Foreseeing from small pieces where a 2-RDM bound needs help: one C≡C bond of cyanoacetylene with its C1–C2 bond stretched to 1.70 Å

Cyanoacetylene (C₃HN, SMILES C#CC#N, with its heavy atoms numbered from the left), with its C1–C2 bond stretched from 1.20 to 1.70 Å. It lies along z. We keep 6 electrons in 6 localized RHF/6-31G* orbitals, and freeze the other 20. Filled in the mean field: 1 = σ(C1–C2), 2 = πx(C1–C2), 3 = πy(C1–C2). Empty: 4 = σ*(C1–C2), 5 = πx*(C1–C2), 6 = πy*(C1–C2).

H = Σ h_pq E_pq + ½ Σ (pq|rs)(E_pq E_rs − δ_qr E_ps), where E_pq = a_p†a_q + b_p†b_q, and a and b annihilate up and down electrons. Our bounds are for this finite model, defined by these rounded integrals, with h_pq = h_qp, (pq|rs) = (qp|rs) = (rs|pq) and all others zero. All energies are in millihartree.
h11 = −3074, h22 = −2352, h33 = −2352, h44 = −2467, h55 = −2264, h66 = −2264, h14 = 36, h25 = 44, h36 = 44
(11|11) = 620, (11|22) = 444, (11|33) = 444, (11|44) = 619, (11|55) = 457, (11|66) = 457, (22|22) = 404, (22|33) = 374, (22|44) = 459, (22|55) = 422, (22|66) = 392, (33|33) = 404, (33|44) = 459, (33|55) = 392, (33|66) = 422, (44|44) = 659, (44|55) = 491, (44|66) = 491, (55|55) = 460, (55|66) = 424, (66|66) = 460
(12|12) = 52, (13|13) = 52, (14|14) = 162, (15|15) = 27, (16|16) = 27, (23|23) = 15, (24|24) = 29, (25|25) = 146, (26|26) = 13, (34|34) = 29, (35|35) = 13, (36|36) = 146, (45|45) = 43, (46|46) = 43, (56|56) = 18
(11|14) = −3, (11|25) = −4, (11|36) = −4, (22|14) = −10, (22|25) = −14, (22|36) = −12, (33|14) = −10, (33|25) = −12, (33|36) = −14, (44|14) = 2, (44|25) = −2, (44|36) = −2, (55|14) = 4, (55|25) = 4, (55|36) = 4, (66|14) = 4, (66|25) = 4, (66|36) = 4
(12|15) = −2, (12|24) = −3, (12|45) = 44, (13|16) = −2, (13|34) = −3, (13|46) = 44, (14|25) = 118, (14|36) = 118, (15|24) = 28, (15|45) = −1, (16|34) = 28, (16|46) = −1, (23|26) = −1, (23|35) = −1, (23|56) = 15, (24|45) = −2, (25|36) = 119, (26|35) = 13, (34|46) = −2

We want to raise a lower bound on the energy E of the lowest singlet. In a large molecule, trying every condition would be too slow. Can small pieces of it, as in the method of increments, tell us which to add? The variational 2-RDM (two-electron reduced density matrix) lower bound, or bootstrap, is a semidefinite program. Its unknowns are the one- and two-body moments (expectation values), and it minimizes ⟨H⟩ under conditions that the true state meets. The moments that it finds, the minimizer, need not be those of any state. They can be taken real, and averaged over spin rotations and the changes of orbitals' signs that leave H unchanged. We start with the sum rules ⟨N⟩ = 6, ⟨E_pq N⟩ = 6⟨E_pq⟩ and ⟨S²⟩ = 0, and with ⟨O†O⟩ ≥ 0 for every O that removes two electrons (the P condition), adds two (Q) or moves one (G). At each step we try several further conditions, and keep the cheapest that gains at least three quarters as much as the best.

For orbital 1, say, α1 = a1†a1, β1 = b1†b1, α1′ = 1 − α1, n1 = E11, m1 = 2 − n1, S1 is its spin, and d1 projects on double occupation. A configuration lists the number of electrons in each orbital. The upper bound comes from a truncated configuration-interaction (CI) trial state, here CI with a fixed number of electrons in each group of orbitals (2 in {1,4}, 2 in {2,5}, 2 in {3,6}), at −9485.410. Its main configurations, with their weights rounded down, are 222000 82.1%, 202020 4.6%, 220002 4.6%, 211011 3.6%, 112110 1.3%, 121101 1.3%. We build several such states with the help of full CI, which is affordable here, and pick one with a small error. Full CI also guides the search, by showing how much is left to gain. Numbers are computed in floating point unless they are called proved. Proved bounds are rounded outwards. Unproved energies and gains can be off by 1 in their last digit, as we round them so that they add up. Working uses the printed numbers, an expectation value given without working uses the unrounded moments, and a 0 may be a small number rounded.

We group each empty orbital with the filled one with which it has the largest exchange integral (pq|pq), which gives {1,4}, {2,5} and {3,6}. A piece is a few of these groups, with the other orbitals frozen at their mean-field occupations. P, Q and G are exact for two electrons or two holes, so the error starts with pairs of groups. We compare them with the lowest singlet of each such piece that has two to four empty orbitals.
piece | filled orbitals | largest integral that excites both | gap
{1,2,4,5} | σ(C1–C2) and πx(C1–C2) | (14|25) = 118 | 3.079
{1,3,4,6} | σ(C1–C2) and πy(C1–C2) | (14|36) = 118 | 3.079
{2,3,5,6} | πx(C1–C2) and πy(C1–C2) | (25|36) = 119 | 6.351
If these errors simply added, the whole bound's would be 12.509.

Step 1. P, Q and G give −9498.407, which leaves a gap of 12.997. We show a few of the moments, rounded, in units of 10⁻⁴. We mostly pick ones that differ a lot from the trial state's, or that a test below depends on.
moment | meaning | trial state | minimizer
m2n5 | holes in πx(C1–C2) times electrons in πx*(C1–C2) | 2823 | 3062
S2·S3 | spin correlation of πx(C1–C2) and πy(C1–C2) | −252 | −314
S5·S6 | spin correlation of πx*(C1–C2) and πy*(C1–C2) | −252 | −320
E41² | a pair from σ(C1–C2) to σ*(C1–C2) | −1990 | −2277
E21E54 | electrons from σ(C1–C2) to πx(C1–C2) and from σ*(C1–C2) to πx*(C1–C2) | 0 | −228
E31E64 | electrons from σ(C1–C2) to πy(C1–C2) and from σ*(C1–C2) to πy*(C1–C2) | 0 | −228
E52E63 | electrons from πx(C1–C2) to πx*(C1–C2) and from πy(C1–C2) to πy*(C1–C2) | −2859 | −3548
Against the trial state, the minimizer changes the terms of H that move no electrons by +12.75. Among the others, it saves most on moving two electrons from πx(C1–C2) and πy(C1–C2) to πx*(C1–C2) and πy*(C1–C2) (−15.30), then a pair from σ(C1–C2) to σ*(C1–C2) (−4.64).

To find the numbered tests, we scan thousands of simple inequalities at the minimizer, and pick a few that it breaks, favouring short ones with a large estimated gain.

Erdahl's T2 condition is ⟨O†O + OO†⟩ ≥ 0 for any sum O of products of a creator followed by two annihilators. The three-body terms cancel.
(1) This tests the amplitude for moving two electrons from σ(C1–C2) and σ*(C1–C2) to πy(C1–C2) and πy*(C1–C2) with the T2 operators u = b5†b1a4, v = b5†b3a6 and w = b5†b2a5, writing (u,v) for ⟨u†v + vu†⟩.
(u,u) = ⟨β1α4β5′ + β1′α4′β5⟩ = ⟨α4 − β1′α4 + β1′β5 − α4β5⟩ = 307 − 205 + 54 − 114 = 42
(v,v) = ⟨β3β5′α6 + β3′β5α6′⟩ = ⟨α6 + β3′β5 − β3′α6 − β5α6⟩ = 913 + 176 − 714 − 311 = 64
(w,w) = ⟨β2α5β5′ + β2′α5′β5⟩ = ⟨α5 − β2′α5 + β2′β5 − α5β5⟩ = 913 − 714 + 817 − 614 = 402
(u,v) = ⟨a6†b3†b1a4⟩ = −68
(u,w) = ⟨a5†b2†b1a4⟩ = −68
(v,w) = ⟨a6†b3†b2a5⟩ = −90
For O = 6u + 5v + 2w, (O,O) = 36(42) + 25(64) + 4(402) + 60(−68) + 24(−68) + 20(−90) = −2792, which is impossible. The trial state gives 5328.

T1 is like T2, but for products of three annihilators.
(2) This tests the amplitude for moving two electrons from πx(C1–C2) and πx*(C1–C2) to πy(C1–C2) and πy*(C1–C2) with the T1 operators u = b1a4a5, v = a2a5b5 and w = b3a5a6.
(u,u) = ⟨β1α4α5 + β1′α4′α5′⟩ = ⟨β1′ − β1′α4 − β1′α5 + α4α5⟩ = 302 − 205 − 87 + 36 = 46
(v,v) = ⟨α2α5β5 + α2′α5′β5′⟩ = ⟨α2′ − α2′α5 − α2′β5 + α5β5⟩ = 915 − 817 − 714 + 614 = −2, which is already impossible
(w,w) = ⟨β3α5α6 + β3′α5′α6′⟩ = ⟨β3′ − β3′α5 − β3′α6 + α5α6⟩ = 915 − 238 − 714 + 97 = 60
(u,v) = ⟨a2†b5†b1a4⟩ = −22
(u,w) = ⟨−a6†b3†b1a4⟩ = 68
(v,w) = ⟨−a6†b3†b5a2⟩ = 89
For O = u + v − w, (O,O) = 46 + (−2) + 60 + 2(−22) − 2(68) − 2(89) = −254, which is impossible. The trial state gives 130.

Braces limit O to some orbitals. Doublet or quartet limits O to that spin. We can ask that a few orbitals have a positive reduced density matrix, with only the electron numbers and spins that the other orbitals can complete. Its higher moments are new unknowns, shared with any other condition on those orbitals.
A condition's cost is its number of Lagrange multipliers: one for an equation or inequality, and r(r + 1)/2 for each spin block with r rows, which makes 2034 for P, Q and G. Its gain is the rise in the bound when we add it and solve again. Its gain in its piece is defined in the same way, for the piece made of its own orbitals, with the conditions kept so far that lie there.
condition | cost | gain in its piece | gain
T1 on {1,2,4,5} | 220 | 2.348 | 0.786
T1 on {1,3,4,6} | 220 | 2.348 | 0.786
T1 on {2,3,5,6} | 220 | 2.531 | 0.507
quartet T2 on {1,3,4,6} | 300 | 2.348 | 0.014
density matrix of {1,2,4,5} | 860 | 3.079 | 1.477
density matrix of {2,3,5,6} | 860 | 6.351 | 0.984
We keep the density matrix of {1,2,4,5}, and the gap falls to 11.520.

Step 2.
moment | meaning | trial state | minimizer
S1·S2 | spin correlation of σ(C1–C2) and πx(C1–C2) | −107 | −155
S4·S5 | spin correlation of σ*(C1–C2) and πx*(C1–C2) | −107 | −155
E31E64 | electrons from σ(C1–C2) to πy(C1–C2) and from σ*(C1–C2) to πy*(C1–C2) | 0 | −215
E32E65 | electrons from πx(C1–C2) to πy(C1–C2) and from πx*(C1–C2) to πy*(C1–C2) | 0 | −287
E52E63 | electrons from πx(C1–C2) to πx*(C1–C2) and from πy(C1–C2) to πy*(C1–C2) | −2859 | −3464

The negative eigenvalues of the whole T1 matrix, over spin orbitals, add up to −1685 in those units, with most weight on products of the orbitals 356 (13%), 236 (12%), 336 (7%) and 366 (7%). Those of T2 add up to −7484, led by 2†36 (6%), 5†36 (6%), 6†36 (4%) and 6†25 (4%).

(3) This tests the amplitude for moving two electrons from πx(C1–C2) and πx*(C1–C2) to πy(C1–C2) and πy*(C1–C2) with the T1 operators u = a1a2b4, v = a2b2a5 and w = a2a3b6.
(u,u) = ⟨α1α2β4 + α1′α2′β4′⟩ = ⟨β4 + α1′α2′ − α1′β4 − α2′β4⟩ = 303 + 8 − 187 − 81 = 43
(v,v) = ⟨α2β2α5 + α2′β2′α5′⟩ = ⟨α5 + α2′β2′ − α2′α5 − β2′α5⟩ = 901 + 630 − 814 − 708 = 9
(w,w) = ⟨α2α3β6 + α2′α3′β6′⟩ = ⟨β6 + α2′α3′ − α2′β6 − α3′β6⟩ = 892 + 110 − 224 − 728 = 50
(u,v) = ⟨a5†b2†b4a1⟩ = −11
(u,w) = ⟨−a3†b6†b4a1⟩ = 66
(v,w) = ⟨−a3†b6†b2a5⟩ = 89
For O = u + v − w, (O,O) = 43 + 9 + 50 + 2(−11) − 2(66) − 2(89) = −230, which is impossible. The trial state gives 130.

(4) This tests the amplitude for moving two electrons from πx(C1–C2) and πx*(C1–C2) to πy(C1–C2) and πy*(C1–C2) with the T2 operators u = b1†a1a2, v = b3†a2a3 and w = b5†a3a6.
(u,u) = ⟨α1β1′α2 + α1′β1α2′⟩ = ⟨β1′ − α1′β1′ + α1′α2′ − β1′α2′⟩ = 300 − 140 + 8 − 111 = 57
(v,v) = ⟨α2α3β3′ + α2′α3′β3⟩ = ⟨β3′ + α2′α3′ − α2′β3′ − α3′β3′⟩ = 893 + 110 − 271 − 667 = 65
(w,w) = ⟨α3β5′α6 + α3′β5α6′⟩ = ⟨α6 + α3′β5 − α3′α6 − β5α6⟩ = 892 + 223 − 831 − 271 = 13
(u,v) = ⟨a1†b3†b1a3⟩ = 63
(u,w) = 0
(v,w) = ⟨a6†b3†b5a2⟩ = −89
For O = u − v − w, (O,O) = 57 + 65 + 13 − 2(63) − 2(0) + 2(−89) = −169, which is impossible. The trial state gives 67.

T2′ extends T2 by letting each of its two squares add its own single annihilators, on any of the same orbitals, to O.
condition | cost | gain in its piece | gain
quartet T2 on {1,3,4,6} | 300 | 2.348 | 0.000
quartet T2 on {2,3,5,6} | 300 | 2.531 | 0.542
density matrix of {2,3,5,6} | 860 | 6.351 | 1.384
T2′ on {1,2,4,5} | 2928 | 0.000 | 0.000
T2′ on {1,3,4,6} | 2928 | 2.911 | 1.087
The last addition has raised the gain of the density matrix of {2,3,5,6} from 0.984 to 1.384. We keep the density matrix of {2,3,5,6}, and the gap falls to 10.136.

Step 3.
moment | meaning | trial state | minimizer
d4 | σ*(C1–C2) doubly occupied | 107 | 145
S2·S6 | spin correlation of πx(C1–C2) and πy*(C1–C2) | 69 | 112
S3·S5 | spin correlation of πy(C1–C2) and πx*(C1–C2) | 69 | 112
S4·S5 | spin correlation of σ*(C1–C2) and πx*(C1–C2) | −107 | −143
E52E63 | electrons from πx(C1–C2) to πx*(C1–C2) and from πy(C1–C2) to πy*(C1–C2) | −2859 | −3349

(5) This tests the spins and occupations of σ*(C1–C2), πx*(C1–C2) and πy*(C1–C2) with the T2 operators u = b4†a4a6, v = b5†a5a6 and w = b3†a3a6.
(u,u) = ⟨α4β4′α6 + α4′β4α6′⟩ = ⟨β4 − α4β4 + α4α6 − β4α6⟩ = 304 − 145 + 44 − 107 = 96
(v,v) = ⟨α5β5′α6 + α5′β5α6′⟩ = ⟨β5 − α5β5 + α5α6 − β5α6⟩ = 864 − 574 + 60 − 253 = 97
(w,w) = ⟨α3β3′α6 + α3′β3α6′⟩ = ⟨α3′ − α3′β3′ − α3′α6 + β3′α6⟩ = 849 − 588 − 773 + 656 = 144
(u,v) = ⟨−a4†b5†b4a5⟩ = −95
(u,w) = ⟨−a3†b4†b3a4⟩ = 37
(v,w) = ⟨−a3†b5†b3a5⟩ = 75
For O = 2u + 2v − w, (O,O) = 4(96) + 4(97) + 144 + 8(−95) − 4(37) − 4(75) = −292, which is impossible. The trial state gives 77.

condition | cost | gain in its piece | gain
T1 on {1,3,4,6} | 220 | 2.348 | 0.529
T1 on {2,3,5,6} | 220 | 0.000 | 0.000
quartet T2 on {1,2,4,5} | 300 | 0.000 | 0.000
quartet T2 on {2,3,5,6} | 300 | 0.000 | 0.000
T2′ on {1,3,4,6} | 2928 | 2.911 | 1.340
The last addition has cut the gain of quartet T2 on {2,3,5,6} from 0.542 to 0.000. We keep T2′ on {1,3,4,6}, and the gap falls to 8.796.

In one more step we solve with 4 conditions, but find none that narrows the gap, so we stop.

At two of the three steps, a condition with the largest gain in its piece also gained most in the whole. These three additions cost 4648. Leaving out each addition in turn would lose 2.032, 1.637 and 1.340. For comparison, P, Q and G would leave 8.805 with all of T1 at a cost of 2695, or 4.373 with all of T2′ at a cost of 30201.

For the conditions that we kept, the Lagrange multipliers write H as a constant plus terms with nonnegative expectation values (a sum-of-squares certificate, too long to print). Rounding them and the trial state, checking in exact arithmetic and rounding the result outwards proves −9494.206 ≤ E ≤ −9485.409.
Evaluating the certificate in the trial state shows where the remaining gap is, rounded so as to add up: 0.568 in P, 0.414 in Q, 4.077 in G, 1.583 in the density matrix of {1,2,4,5}, 1.482 in the density matrix of {2,3,5,6} and 0.672 in T2′ on {1,3,4,6}. Full CI gives −9487.447, so 2.037 of the gap is the trial state's own error.